# Onsager's bound, improved by the squares of the random-phase approximation: one Ge–F σ bond and one unpaired electron of GeF at 1.83 Å

GeF, with its nuclei 1.83 Å apart along z. We keep 3 electrons in 3 localized ROHF/def2-SVP orbitals of the doublet, and freeze the other 38. Filled in the mean field: 1 = σ(Ge–F). Half filled: 2 = p(Ge). Empty: 3 = σ*(Ge–F).

H = Σ h_pq E_pq + ½ Σ (pq|rs) (E_pq E_rs − δ_qr E_ps), where E_pq = a†_p↑ a_q↑ + a†_p↓ a_q↓. It is defined by these rounded integrals, in units of 5 millihartree, with h_pq = h_qp and (pq|rs) = (qp|rs) = (rs|pq). Any others are zero.
h11 = −445, h22 = −171, h33 = −186, h13 = 35
(11|11) = 186, (11|22) = 58, (11|33) = 94, (22|22) = 70, (22|33) = 62, (33|33) = 75
(12|12) = 1, (13|13) = 20, (23|23) = 4
(11|13) = −39, (22|13) = 4, (33|13) = −6
(12|23) = 1

Proved bounds are rounded outwards, the gaps between them come from the printed numbers, and a number after “at most” is rounded up. Means, estimates and other approximate numbers below are rounded one at a time, so a list of them can miss its exact total in the last digit, and one that shows as zero may just be small. The bounds and gains that are used to compare choices come from unrounded coefficients, so a proof with rounded ones can differ from them. Choices that are combined are tuned again together, so their gains do not simply add.

The aim is to bound the lowest energy E of 3 electrons from below, by writing H as nonnegative operators plus a one-electron operator. Write E12 for E_pq with p = 1 and q = 2, n1 = E11, T12 = E12 + E21 and |A|² = A†A.

## The repulsion as a sum of squares

Measure the densities from their mean-field values: δn1 = n1 − 2, δn2 = n2 − 1 and δn3 = n3. Let X_pq be δn_p for p = q and T_pq for p < q, and W = ½ Σ (pq|rs) X_pq X_rs, summed over p ≤ q and r ≤ s. Then H − W = Σ h_pq E_pq + J − S. Here J is the mean field's Hartree potential less its Hartree energy, and S = ½ Σ (pr|rq) E_pq is the self-interaction:
J = −523 + 430 n1 + 186 n2 + 250 n3 − 74 T13
S = 103.5 n1 + 37.5 n2 + 49.5 n3 − 22 T13

Completing the square in each X in turn (a Cholesky factorization) writes W as a sum of squares of Hermitian operators, whose weights are all positive: δn1 93, δn2 26, δn3 3.5, T12 0.50, T13 2.5, T23 1.5. Dropping W, as Onsager did, leaves
H ≥ −523 − 118.5 n1 − 22.5 n2 + 14.5 n3 − 17 T13
A one-electron operator is least when the lowest eigenvectors of its matrix are filled with two electrons each. Its eigenvalues, rounded down, are −120.64, −22.5 and 16.63, so E ≥ −523 − 2·120.64 − 22.5 = −786.78. Here and below, weights and slacks are shown rounded, but the weights' signs and the bounds on the eigenvalues were checked in exact arithmetic.

## A trial state

H is small enough to diagonalize numerically, so we use the ground state and its energy to choose a short trial state, allowing up to seven configurations and 26 determinants in all. For an upper bound, mix these configurations, where |2↑0⟩ means a†_1↑ a†_1↓ a†_2↑ acting on the vacuum, and so on:
φ1 = |2↑0⟩
φ2 = |0↑2⟩
The determinant |2↑0⟩ has the energy −2·445 − 171 + 186 + 2·58 − 1 = −760. By the Slater–Condon rules, the lower triangle of ⟨φi|H + 760|φj⟩ is
φ1: 0
φ2: 20, 412
Take ψ = 20 φ1 − φ2. Then ⟨ψ|H + 760|ψ⟩ = −388 and ⟨ψ|ψ⟩ = 401, so E ≤ −760 − 388/401 ≤ −760.96.

## Where the slack is

Dropping W treats every X as if it could stay at zero. But in |2↑0⟩ a transition density T_ia, from an orbital i to an emptier orbital a, has ⟨T_ia²⟩ = n_i − n_a, so the loss should be near ½ Σ (n_i − n_a)(ia|ia) = 0.5·1 + 20 + 0.5·4 = 22.5. The bounds are in fact about 25.82 apart, of which ⟨W⟩ in ψ is 20.87, and 4.94 is the one-electron operator's mean in ψ above its minimum. Rounding accounts for the remaining 0.01.

## Squares that nearly vanish on the ground state

The de-excitation E_ia gives zero on the mean-field state, so a square built around it wastes little. With a little T_ia added, w E_ia + c T_ia = (w + c) E_ia + c E_ai has the form of an annihilation operator of the random-phase approximation. For any C = Σ c_pq X_pq and w > 0,
|w E_ia + C|²/w = w E_ai E_ia + ½ (T_ia C + C T_ia) + C²/w + ½ [E_ai − E_ia, C].
The two middle terms come out of W. The commutator is a one-electron operator, by [E_pq, E_rs] = δ_qr E_ps − δ_ps E_rq. The first term has to be paid for by the gap between the two orbitals' levels, which are the coefficients of n_i and n_a in the bound on H above. The operator E_ai E_ia is at most 2, and vanishes if a is empty or i is full, so for any split w = u + v with u, v ≥ 0,
2u (2 − n_i) + 2v n_a − w E_ai E_ia ≥ 0.
Subtracting this from H raises level i by 2u and lowers level a by 2v. For an estimate take C = c T_ia alone. It uses up the term ½ K T_ia² of W, where K = (ia|ia), when c + c²/w = K/2, and its commutator c (n_a − n_i) then gains c for each electron that i has more than a. The levels meet when 2w + 2c reaches their gap Δ, which gives c = KΔ/(2K + 2Δ).

| excitation i → a | K | Δ | c | w | estimated gain |
| --- | --- | --- | --- | --- | --- |
| 1 → 2 | 1 | 96 | 0.5 | 47.5 | 0.5 |
| 1 → 3 | 20 | 133 | 8.7 | 57.8 | 17.4 |
| 2 → 3 | 4 | 37 | 1.8 | 16.7 | 1.8 |

Excitations that share an orbital have to share its distance from the Fermi level, so begin with the best set that share none, leaving out any that gains under a tenth as much as the largest. That is 1 → 3 alone, for an estimated gain of 17.4. Once T_ia² is used up, W can stay positive only if its other terms with T_ia go too. So each further X_pq enters C with about (ia|pq)/(1 + 2c/w), less whatever any other squares already take of that coupling. Since all the levels have to fit around one Fermi level, we take w and its split into u and v from a numerical optimization of every coefficient, and then tune them to suit this rule for C.

For 1 → 3 take u = 39 and v = 3:
156 − 78 n1 + 6 n3 − 42 E31E13 ≥ 0
|42 E13 + C13|²/42 ≥ 0, with C13 = 8.34 T13 − 27.9 δn1 + 2.9 δn2 − 4.3 δn3
½ [E31 − E13, C13] = −8.34 n1 + 8.34 n3 − 11.8 T13

Subtract all these nonnegative operators from H. An exact Cholesky factorization confirms that what remains of W is still a sum of squares. Its terms in the T_ia² are roughly
0.50 T12² + 0.0039 T13² + 2.0 T23²
Dropping it leaves
H ≥ −679 − 32.16 n1 − 22.5 n2 + 0.16 n3 − 5.2 T13
Its eigenvalues, rounded down, are −32.98, −22.5 and 0.97, so E ≥ −679 − 2·32.98 − 22.5 = −767.46.

The lower bound is at most 6.50 below the upper bound. Evaluating each nonnegative part in ψ shows where that slack lies.

| part | slack |
| --- | --- |
| the bound on E31E13 | 0.21 |
| the square for 1 → 3 | 1.74 |
| what remains of W | 2.74 |
| the one-electron part | 1.80 |
| rounding of the total and of the rows above | 0.01 |

## What to add next

- A square for another excitation takes its exchange integral out of W, but competes for the same gaps.
- The bound on E_ai E_ia is loose when both electrons have moved from i to a. Squares of pair operators can put that slack to use. A plain square leaves a loss of K − 2c = K²/(K + Δ), which is roughly twice the pair's true correlation energy, so they should win back about half of that.
- Any sum q of the δn is an integer, so q(q + 1) ≥ 0 and q(q − 1) ≥ 0. Subtracting a multiple of the first spends some of W to lower those orbitals' levels, and of the second to raise them, which can leave more room for u and v.
- A leftover term in T_ia lets the one-electron part mix i and a without paying any repulsion. Centring the squares on another density adds that density's potential, which can cancel the term.

With every coefficient optimized numerically, the inequalities used so far would give about −766.75. The table has a selection of candidates. The last column is how much each candidate would add to that, optimized in the same way (computed, not proved).

| candidate | evidence | gain |
| --- | --- | --- |
| a square for 1 → 2 | what remains of W's T12² term is 0.5 in ψ, and level 2 is now 9.7 above level 1 | 0.53 |
| a square for 2 → 3 | what remains of W's T23² term is 2.0 in ψ, and level 3 is now 22.7 above level 2 | 0.92 |
| pair squares for 1 → 3 | ½ K²/(K + Δ) ≈ 1.31 | 2.13 |
| a downward shift of levels 1 and 3 | now at −32.2 and 0.2 | 0.00 |
| an upward shift of levels 1 and 3 | now at −32.2 and 0.2 | 0.00 |
| a downward shift of level 2 | now at −22.5 | 0.00 |
| an upward shift of level 2 | now at −22.5 | 0.00 |
| new centres | T13 has the coefficient −5.2, and level 3 is now 32.3 above level 1 | 1.52 |

Go through the best candidates in order of gain, keeping each that still adds enough to those already kept, up to three now and two more in a second and last round. What counts as enough is set afresh in each round, from its best gain and the distance to the upper bound. Take pair squares for 1 → 3, new centres and a square for 2 → 3, for a bound of about −762.65.

After that the others would add: a square for 1 → 2, 0.32; a downward shift of levels 1 and 3, 0.00; an upward shift of levels 1 and 3, 0.00; a downward shift of level 2, 0.00; an upward shift of level 2, 0.00.

Take a square for 1 → 2 as well, for a bound of about −762.33.

## The improved proof

Start again from Onsager's form of H, with new weights and with operators D in place of the C. The weights are found as before, and the D follow the same rule as the C. With that rule and the rounding, the proof can fall short of the optimized bound.

With the pair operator P_p = a_p↓ a_p↑, the bound on E_ai E_ia still holds after subtracting 2u |P_i†|² + 2v |P_a|². Put in their place 2u |P_i† + t P_a†|² + 2v |P_a + t P_i|², which nearly vanish if −t is near the amplitude for moving the pair from i to a. Since 2 (P_a†P_i + P_i†P_a) = T_ia² − 2 E_ai E_ia + n_a − n_i, 2|P_i|² ≤ n_i and 2|P_a†|² ≤ 2 − n_a, that gives
2u (2 − n_i) + 2v n_a + ½ s (T_ia² + n_a − n_i) + u t² (2 − n_a) + v t² n_i − w E_ai E_ia ≥ 0,
where s = 2 (u + v) t and w = u + v + s. We round u t² and v t² up.

For 1 → 3 take u = 44.1, v = 4.6 and s = 8.9, so that t ≈ 0.09:
177.14 − 92.61 n1 + 13.28 n3 + 4.45 T13² − 57.6 E31E13 ≥ 0
|57.6 E13 + D13|²/57.6 ≥ 0, with D13 = 5.09 T13 − 33.1 δn1 + 3.4 δn2 − 5.1 δn3
½ [E31 − E13, D13] = −5.09 n1 + 5.09 n3 − 14 T13

For 2 → 3 take u = 0 and v = 7.2:
14.4 n3 − 7.2 E32E23 ≥ 0
|7.2 E23 + D23|²/7.2 ≥ 0, with D23 = 1.62 T23 + 0.54 T12
½ [E32 − E23, D23] = −1.62 n2 + 1.62 n3 + 0.27 T13

For 1 → 2 take u = 2 and v = 0:
8 − 4 n1 − 2 E21E12 ≥ 0
|2 E12 + D12|²/2 ≥ 0, with D12 = 0.38 T12 + 0.15 T23
½ [E21 − E12, D12] = −0.38 n1 + 0.38 n2 − 0.075 T13

To recentre, replace each X by X − x in the D and in what remains of W, and each E_ia in its square by E_ia − x_ia/2. These squares stay nonnegative, and the commutators don't change. The x are tuned numerically along with the weights, and x_ia tends to have the opposite sign to the leftover coefficient of T_ia:
−0.02 for δn1, 0.06 for T13
The old squares minus the new ones is linear in the X, and joins the one-electron part. It is Σ (pq|rs) x_pq (X_rs − ½ x_rs) + ½ Σ (w − 2s) x_ia (T_ia − ½ x_ia). That comes to
12.88418 − 6.06 n1 − 0.92 n2 − 2.24 n3 + 3.174 T13

Subtract all these nonnegative operators from H. An exact Cholesky factorization confirms that what remains of W is still a sum of squares. Its terms in the T_ia² are roughly
0.0073 T12² + 0.010 T13² + 0.0043 T23²
Dropping it leaves
H ≥ −695.25582 − 22.48 n1 − 22.18 n2 − 22.13 n3 − 0.021 T13
Its eigenvalues, rounded down, are −22.49, −22.18 and −22.13, so E ≥ −695.25582 − 2·22.49 − 22.18 = −762.41582.

The lower bound is at most 1.46 below the upper bound. Evaluating each nonnegative part in ψ shows where that slack lies.

| part | slack |
| --- | --- |
| the bound on E31E13 | 0.17 |
| the square for 1 → 3 | 0.38 |
| the bound on E32E23 | 0.05 |
| the square for 2 → 3 | 0.43 |
| the bound on E21E12 | 0.01 |
| the square for 1 → 2 | 0.09 |
| what remains of W | 0.28 |
| the one-electron part | 0.02 |
| rounding of the total and of the rows above | 0.03 |

## Result

So, rounding outwards, −762.42 ≤ E ≤ −760.96 is proved for this Hamiltonian. The window is 1.46 wide (about 7.3 millihartree), against the 0.96 by which the upper bound lies below the mean-field determinant. Diagonalizing in floating point gives E ≈ −761.03, which isn't part of the proof.

# The same method for two C–N σ bonds and one lone pair of trimethylamine with the three bonds at N each 16° out of plane

Trimethylamine (C₃H₉N, SMILES CN(C)C, with its heavy atoms numbered from the left), with the three bonds at N each 16° out of plane. Bond lengths in Å: C1–N, N–C3 1.45. We keep 6 electrons in 5 delocalized RHF/6-31G orbitals, named by their main parts, and freeze the other 28. Filled in the mean field: 1 = σ(C1–N) + σ(N–C3), 2 = σ(C1–N) − σ(N–C3), 3 = sp(N). Empty: 4 = σ*(C1–N) − σ*(N–C3), 5 = σ*(C1–N) + σ*(N–C3).

H = Σ h_pq E_pq + ½ Σ (pq|rs) (E_pq E_rs − δ_qr E_ps), where E_pq = a†_p↑ a_q↑ + a†_p↓ a_q↓. It is defined by these rounded integrals, in millihartree, with h_pq = h_qp and (pq|rs) = (qp|rs) = (rs|pq). Any others are zero.
h11 = −3734, h22 = −3256, h33 = −3123, h44 = −2388, h55 = −2420, h13 = −41, h14 = 556, h25 = 518, h34 = −83
(11|11) = 670, (11|22) = 580, (11|33) = 559, (11|44) = 587, (11|55) = 562, (22|22) = 572, (22|33) = 516, (22|44) = 526, (22|55) = 559, (33|33) = 659, (33|44) = 483, (33|55) = 529, (44|44) = 559, (44|55) = 527, (55|55) = 579
(12|12) = 139, (13|13) = 77, (14|14) = 125, (15|15) = 50, (23|23) = 27, (24|24) = 68, (25|25) = 135, (34|34) = 31, (35|35) = 30, (45|45) = 111
(11|13) = −10, (11|14) = −136, (11|25) = −82, (11|34) = 13, (22|13) = −6, (22|14) = −71, (22|25) = −79, (22|34) = 9, (33|13) = 57, (33|14) = −128, (33|25) = −143, (33|34) = 21, (44|13) = −27, (44|14) = −93, (44|25) = −40, (44|34) = 13, (55|13) = 3, (55|14) = −76, (55|25) = −97, (55|34) = 10
(12|15) = 5, (12|23) = −5, (12|24) = 48, (12|35) = −38, (12|45) = 109, (13|14) = −7, (13|25) = −31, (13|34) = −26, (14|25) = 95, (14|34) = −26, (15|23) = −17, (15|24) = 49, (15|35) = 2, (15|45) = 26, (23|24) = −11, (23|35) = −16, (23|45) = −14, (24|35) = −17, (24|45) = 60, (25|34) = −25, (35|45) = −28

The aim is to bound the lowest energy E of 6 electrons from below, by writing H as nonnegative operators plus a one-electron operator.

## The repulsion as a sum of squares

Measure the densities from their mean-field values: δn1 = n1 − 2, δn2 = n2 − 2, δn3 = n3 − 2, δn4 = n4 and δn5 = n5. Then H − W = Σ h_pq E_pq + J − S.
J = −10422 + 3618 n1 + 3336 n2 + 3468 n3 + 3192 n4 + 3300 n5 + 82 T13 − 670 T14 − 608 T25 + 86 T34
S = 530.5 n1 + 470.5 n2 + 412 n3 + 447 n4 + 452.5 n5 + 9 T13 − 90.5 T14 − 63.5 T25 − 6 T34

Completing the square in each X in turn (a Cholesky factorization) writes W as a sum of squares of Hermitian operators, whose weights are all positive: δn1 335, δn2 35, δn3 89, δn4 19, δn5 9.9, T12 70, T13 24, T14 24, T15 25, T23 11, T24 2.2, T25 0.60, T34 2.2, T35 3.0, T45 7.1. Dropping W, as Onsager did, leaves
H ≥ −10422 − 646.5 n1 − 390.5 n2 − 67 n3 + 357 n4 + 427.5 n5 + 32 T13 − 23.5 T14 − 26.5 T25 + 9 T34
Its eigenvalues, rounded down, are −648.9, −391.4, −65.4, 357.7 and 428.3, so E ≥ −10422 − 2·648.9 − 2·391.4 − 2·65.4 = −12633.4.

## A trial state

H is small enough to diagonalize numerically, so we use the ground state and its energy to choose a short trial state, allowing up to seven configurations and 26 determinants in all. For an upper bound, mix these configurations, where |↑↓2↑↓⟩ means a†_1↑ a†_2↓ a†_3↑ a†_3↓ a†_4↑ a†_5↓ acting on the vacuum, and so on:
φ1 = |22200⟩
φ2 = |↑↑2↓↓⟩ + |↑↓2↑↓⟩ − 2|↑↓2↓↑⟩ − 2|↓↑2↑↓⟩ + |↓↑2↓↑⟩ + |↓↓2↑↑⟩
φ3 = |20202⟩
φ4 = |02220⟩
φ5 = |20220⟩
φ6 = |2↑↓↑↓⟩ − |2↑↓↓↑⟩ − |2↓↑↑↓⟩ + |2↓↑↓↑⟩
φ7 = |02202⟩
The determinant |22200⟩ has the energy −2·3734 − 2·3256 − 2·3123 + 670 + 572 + 659 + 4·580 + 4·559 + 4·516 − 2·139 − 2·77 − 2·27 = −12191. By the Slater–Condon rules, the lower triangle of ⟨φi|H + 12191|φj⟩ is
φ1: 0
φ2: −570, 27516
φ3: 135, 84, 1831
φ4: 125, 84, 0, 2295
φ5: 68, 654, 111, 139, 1639
φ6: 84, −72, −6, 0, −22, 6148
φ7: 50, 654, 139, 111, 0, 0, 2435
Take ψ = 200 φ1 + 4 φ2 − 14 φ3 − 10 φ4 − 8 φ5 − 3 φ6 − 4 φ7. Then ⟨ψ|H + 12191|ψ⟩ = −1345772 and ⟨ψ|ψ⟩ = 40604, so E ≤ −12191 − 1345772/40604 ≤ −12224.1.

## Where the slack is

Dropping W treats every X as if it could stay at zero. But in |22200⟩ a transition density T_ia, from an orbital i to an emptier orbital a, has ⟨T_ia²⟩ = n_i − n_a, so the loss should be near ½ Σ (n_i − n_a)(ia|ia) = 125 + 50 + 68 + 135 + 31 + 30 = 439. The bounds are in fact about 409.3 apart, of which ⟨W⟩ in ψ is 380.0, and 29.3 is the one-electron operator's mean in ψ above its minimum.

## Squares that nearly vanish on the ground state

| excitation i → a | K | Δ | c | w | estimated gain |
| --- | --- | --- | --- | --- | --- |
| 1 → 4 | 125 | 1003.5 | 55.6 | 446 | 111 |
| 1 → 5 | 50 | 1074 | 24 | 513 | 48 |
| 2 → 4 | 68 | 747.5 | 31 | 343 | 62 |
| 2 → 5 | 135 | 818 | 58 | 351 | 116 |
| 3 → 4 | 31 | 424 | 14.4 | 198 | 29 |
| 3 → 5 | 30 | 494.5 | 14 | 233 | 28 |

Excitations that share an orbital have to share its distance from the Fermi level, so begin with the best set that share none, leaving out any that gains under a tenth as much as the largest. That is 1 → 4 and 2 → 5, for an estimated gain of 227. Once T_ia² is used up, W can stay positive only if its other terms with T_ia go too. So each further X_pq enters C with about (ia|pq)/(1 + 2c/w), less whatever any other squares already take of that coupling.

For 1 → 4 take u = 410 and v = 0:
1640 − 820 n1 − 410 E41E14 ≥ 0
|410 E14 + C14|²/410 ≥ 0, with C14 = 52.7 T14 − 101 δn1 − 48 δn2 − 87 δn3 − 71 δn4 − 50 δn5 − 2 T13 + 45.6 T25 − 18 T34
½ [E41 − E14, C14] = −52.7 n1 + 52.7 n4 + 9 T13 − 15 T14 − T34

For 2 → 5 take u = 210 and v = 26:
840 − 420 n2 + 52 n5 − 236 E52E25 ≥ 0
|236 E25 + C25|²/236 ≥ 0, with C25 = 51.2 T25 − 42 δn1 − 48 δn2 − 86 δn3 − 17 δn4 − 60 δn5 − 21 T13 + 26.2 T14 − 15 T34
½ [E52 − E25, C25] = −51.2 n2 + 51.2 n5 + 6 T25

Subtract all these nonnegative operators from H. An exact Cholesky factorization confirms that what remains of W is still a sum of squares. Its terms in the T_ia² are roughly
0.12 T14² + 25 T15² + 34 T24² + 0.12 T25² + 14 T34² + 15 T35²
Dropping it leaves
H ≥ −12902 + 226.2 n1 + 80.7 n2 − 67 n3 + 304.3 n4 + 324.3 n5 + 23 T13 − 8.5 T14 − 32.5 T25 + 10 T34
Its eigenvalues, rounded down, are −69.1, 76.4, 227.2, 305.3 and 328.5, so E ≥ −12902 − 2·69.1 + 2·76.4 + 2·227.2 = −12433.

The lower bound is at most 208.9 below the upper bound.

| part | slack |
| --- | --- |
| the bound on E41E14 | 3.6 |
| the square for 1 → 4 | 6.3 |
| the bound on E52E25 | 4.5 |
| the square for 2 → 5 | 9.1 |
| what remains of W | 168.9 |
| the one-electron part | 16.5 |

## What to add next

With every coefficient optimized numerically, the inequalities used so far would give about −12431.9. The table has a selection of candidates. The last column is how much each candidate would add to that, optimized in the same way (computed, not proved).

| candidate | evidence | gain |
| --- | --- | --- |
| a square for 1 → 5 | what remains of W's T15² term is 47 in ψ, and level 5 is now 98 above level 1 | 39.2 |
| a square for 2 → 4 | what remains of W's T24² term is 62 in ψ, and level 4 is now 224 above level 2 | 49.5 |
| a square for 3 → 4 | what remains of W's T34² term is 27 in ψ, and level 4 is now 371 above level 3 | 27.7 |
| a square for 3 → 5 | what remains of W's T35² term is 30 in ψ, and level 5 is now 391 above level 3 | 31.3 |
| pair squares for 1 → 4 | ½ K²/(K + Δ) ≈ 6.9 | 5.8 |
| pair squares for 2 → 5 | ½ K²/(K + Δ) ≈ 9.6 | 7.8 |
| a downward shift of level 1 | now at 226 | 0.0 |
| an upward shift of level 4 | now at 304 | 0.0 |
| new centres | T25 has the coefficient −33, and level 5 is now 244 above level 2 | 16.3 |

Take a square for 2 → 4, a square for 1 → 5 and a square for 3 → 5, for a bound of about −12322.9.

After that the others would add: a square for 3 → 4, 26.7; pair squares for 1 → 4, 7.9; pair squares for 2 → 5, 8.1; a downward shift of level 1, 0.1; an upward shift of level 4, 0.2; new centres, 10.0.

Take a square for 3 → 4 as well, for a bound of about −12296.2.

## The improved proof

Start again from Onsager's form of H, with new weights and with operators D in place of the C.

For 1 → 4 take u = 280 and v = 0:
1120 − 560 n1 − 280 E41E14 ≥ 0
|280 E14 + D14|²/280 ≥ 0, with D14 = 49.6 T14 − 93 δn1 − 43 δn2 − 78 δn3 − 65 δn4 − 44 δn5 − 2 T13 + 39.4 T25 − 13.6 T34
½ [E41 − E14, D14] = −49.6 n1 + 49.6 n4 + 6.8 T13 − 14 T14 − T34

For 2 → 5 take u = 160 and v = 35:
640 − 320 n2 + 70 n5 − 195 E52E25 ≥ 0
|195 E25 + D25|²/195 ≥ 0, with D25 = 49.2 T25 − 37 δn1 − 44 δn2 − 80 δn3 − 14 δn4 − 56 δn5 − 22 T13 + 27.4 T14 − 10.6 T34
½ [E52 − E25, D25] = −49.2 n2 + 49.2 n5 + 6 T25

For 2 → 4 take u = 120 and v = 0:
480 − 240 n2 − 120 E42E24 ≥ 0
|120 E24 + D24|²/120 ≥ 0, with D24 = 25.5 T24 + 32 T12 + 18.5 T15 − 6 T23 − 7.7 T35 + 38 T45
½ [E42 − E24, D24] = −25.5 n2 + 25.5 n4 + 16 T14 − 19 T25 − 3 T34

For 1 → 5 take u = 110 and v = 0:
440 − 220 n1 − 110 E51E15 ≥ 0
|110 E15 + D15|²/110 ≥ 0, with D15 = 18.8 T15 − 3 T12 − 11 T23 + 17 T24 + 1.9 T35 + 11 T45
½ [E51 − E15, D15] = −18.8 n1 + 18.8 n5 − 0.95 T13 − 5.5 T14 − 1.5 T25

For 3 → 5 take u = 77 and v = 0:
308 − 154 n3 − 77 E53E35 ≥ 0
|77 E35 + D35|²/77 ≥ 0, with D35 = 12.4 T35 − 26 T12 + 1.4 T15 − 12 T23 − 5 T24 − 18 T45
½ [E53 − E35, D35] = −12.4 n3 + 12.4 n5 − 0.7 T13 − 6 T25 + 9 T34

For 3 → 4 take u = 71 and v = 0:
284 − 142 n3 − 71 E43E34 ≥ 0
|71 E34 + D34|²/71 ≥ 0, with D34 = 12.1 T34 + 4 δn3 + 4 δn4 − 21 T13 − 3.4 T14 − 3.9 T25
½ [E43 − E34, D34] = −12.1 n3 + 12.1 n4 + 1.7 T13 − 10.5 T14

Subtract all these nonnegative operators from H. An exact Cholesky factorization confirms that what remains of W is still a sum of squares. Its terms in the T_ia² are roughly
0.10 T14² + 0.11 T15² + 0.13 T24² + 0.13 T25² + 0.10 T34² + 0.076 T35²
Dropping it leaves
H ≥ −13694 + 201.9 n1 + 244.2 n2 + 253.5 n3 + 269.8 n4 + 277.1 n5 + 25.15 T13 − 9.5 T14 − 6 T25 + 4 T34
Its eigenvalues, rounded down, are 190.3, 243.1, 263.7, 271.1 and 278.1, so E ≥ −13694 + 2·190.3 + 2·243.1 + 2·263.7 = −12299.8.

The lower bound is at most 75.7 below the upper bound.

| part | slack |
| --- | --- |
| the bound on E41E14 | 2.5 |
| the square for 1 → 4 | 10.3 |
| the bound on E52E25 | 3.7 |
| the square for 2 → 5 | 11.6 |
| the bound on E42E24 | 4.0 |
| the square for 2 → 4 | 12.3 |
| the bound on E51E15 | 2.2 |
| the square for 1 → 5 | 9.7 |
| the bound on E53E35 | 0.1 |
| the square for 3 → 5 | 4.5 |
| the bound on E43E34 | 0.1 |
| the square for 3 → 4 | 4.5 |
| what remains of W | 3.8 |
| the one-electron part | 6.4 |

## Result

So −12299.8 ≤ E ≤ −12224.1 is proved for this Hamiltonian. The window is 75.7 millihartree wide, against the 33.1 by which the upper bound lies below the mean-field determinant. Diagonalizing in floating point gives E ≈ −12227.0, which isn't part of the proof.